A two-dimensional donor in a magnetic field, with a flux line: moment bounds

In effective atomic units H = ½(p + A)² − 1/r in the continuum plane, with A_φ = 0.25r + (1/3)/r and no spin. Enclose E, the lowest level that goes as e^(imφ) with m = −1 and vanishes at the origin.

Bounds are rounded outwards (lower ones down, upper ones up). Gaps and percentages come from the printed numbers.

The radial potential is (2/9)/r² − 1/r − 1/6 + 0.03125r². Without the charge, the lowest radial function is g = r^(2/3) exp(−0.125r²), at 0.25. Write E = 0.25 − b. Then b > 0, and dropping the r² term gives b ≤ 461/588.

The true radial function ψ is positive, so μⱼ = ∫rʲgψ dr are moments of a positive measure. Testing the equation against rʲg gives (b + 0.25j)μⱼ₊₁ = μⱼ + ½j(j + 4/3)μⱼ₋₁. From μ₀ = 1,
  μ₁ = 1/b
  μ₂ = (μ₁ + (7/6)μ₀)/(b + 0.25) = (12 + 14b)/[3b(1 + 4b)]
  μ₃ = (μ₂ + (10/3)μ₁)/(b + 0.5) = (44 + 108b)/[3b(1 + 4b)(1 + 2b)]
  μ₄ = (μ₃ + (13/2)μ₂)/(b + 0.75) = (488 + 1420b + 728b²)/[3b(1 + 4b)(1 + 2b)(3 + 4b)]
  μ₅ = (μ₄ + (32/3)μ₃)/(b + 1) = (5688 + 20260b + 16008b²)/[9b(1 + 4b)(1 + 2b)(3 + 4b)(1 + b)]
  μ₆ = (μ₅ + (95/6)μ₄)/(b + 1.25) = (115472 + 443560b + 472152b² + 138320b³)/[9b(1 + 4b)(1 + 2b)(3 + 4b)(1 + b)(5 + 4b)]

So every Hankel determinant of the moments is positive. Each is cleared of positive factors here, and solved within the interval left so far.
  μ₀μ₂ − μ₁²: −3 + 14b² > 0, so b ≥ 0.46291.
  μ₁μ₃ − μ₂²: −3 + 57b + 107b² − 98b³ > 0, which gains nothing at this precision.
  3×3, from μ₀ to μ₄: −18 + 441b − 2748b² − 19884b³ − 12944b⁴ + 50320b⁵ + 50176b⁶ > 0, so b ≥ 0.61971.
  3×3, from μ₁ to μ₅: −630 + 1341b + 186348b² + 1029234b³ + 1600616b⁴ − 752920b⁵ − 3676912b⁶ − 2220288b⁷ > 0, so b ≤ 0.72910.
  4×4, from μ₀ to μ₆: 136188 + 9586620b + 111450087b² + 590644440b³ + 1409415696b⁴ − 397565568b⁵ − 10612938992b⁶ − 22945163264b⁷ − 10378398592b⁸ + 31522011136b⁹ + 55286015744b¹⁰ + 35222720512b¹¹ + 8182300672b¹² > 0, so b ≥ 0.66328.

To illustrate, take b a little off the final result. At b = 0.66, μ₁ to μ₆ are 1.51515, 2.94705, 6.89445, 18.4754, 55.4314 and 182.177, and the matrix from μ₀ has pivots 1.00, 0.651, 0.731 and −0.89. At b = 0.68, μ₁ to μ₇ are 1.47059, 2.83576, 6.55739, 17.4754, 52.0362, 170.326 and 603.268, and the matrix from μ₁ has pivots 1.47, 1.09, 1.37 and −2.5. So both are excluded.

Exact root isolation continues this, with abs(b) taken at the last upper bound:
last moment | degree in b | b ≥ | b ≤ | gap/abs(b) | seconds
μ₂ | 2 | 0.46 | 0.79 | 0.49 | 0.005
μ₃ | 3 | 0.46 | 0.79 | 0.49 | 0.001
μ₄ | 6 | 0.61 | 0.79 | 0.27 | 0.002
μ₅ | 7 | 0.61 | 0.73 | 0.18 | 0.004
μ₆ | 12 | 0.663 | 0.730 | 0.10 | 0.006
μ₇ | 14 | 0.663 | 0.677 | 0.021 | 0.006
μ₈ | 20 | 0.6704 | 0.6767 | 0.0094 | 0.02
μ₉ | 22 | 0.6704 | 0.6719 | 0.0022 | 0.02
μ₁₀ | 30 | 0.67126 | 0.67187 | 9.1e-4 | 0.03
μ₁₁ | 33 | 0.67126 | 0.67142 | 2.4e-4 | 0.04
μ₁₂ | 42 | 0.671358 | 0.671414 | 8.3e-5 | 0.1
μ₁₃ | 45 | 0.671358 | 0.671373 | 2.2e-5 | 0.1
μ₁₄ | 56 | 0.6713673 | 0.6713723 | 7.4e-6 | 0.2
So −0.4213723 ≤ E ≤ −0.4213673. First-order theory gives b ≈ √0.25·Γ(7/6)/Γ(5/3) ≈ 0.5138, which understates the binding by 23%.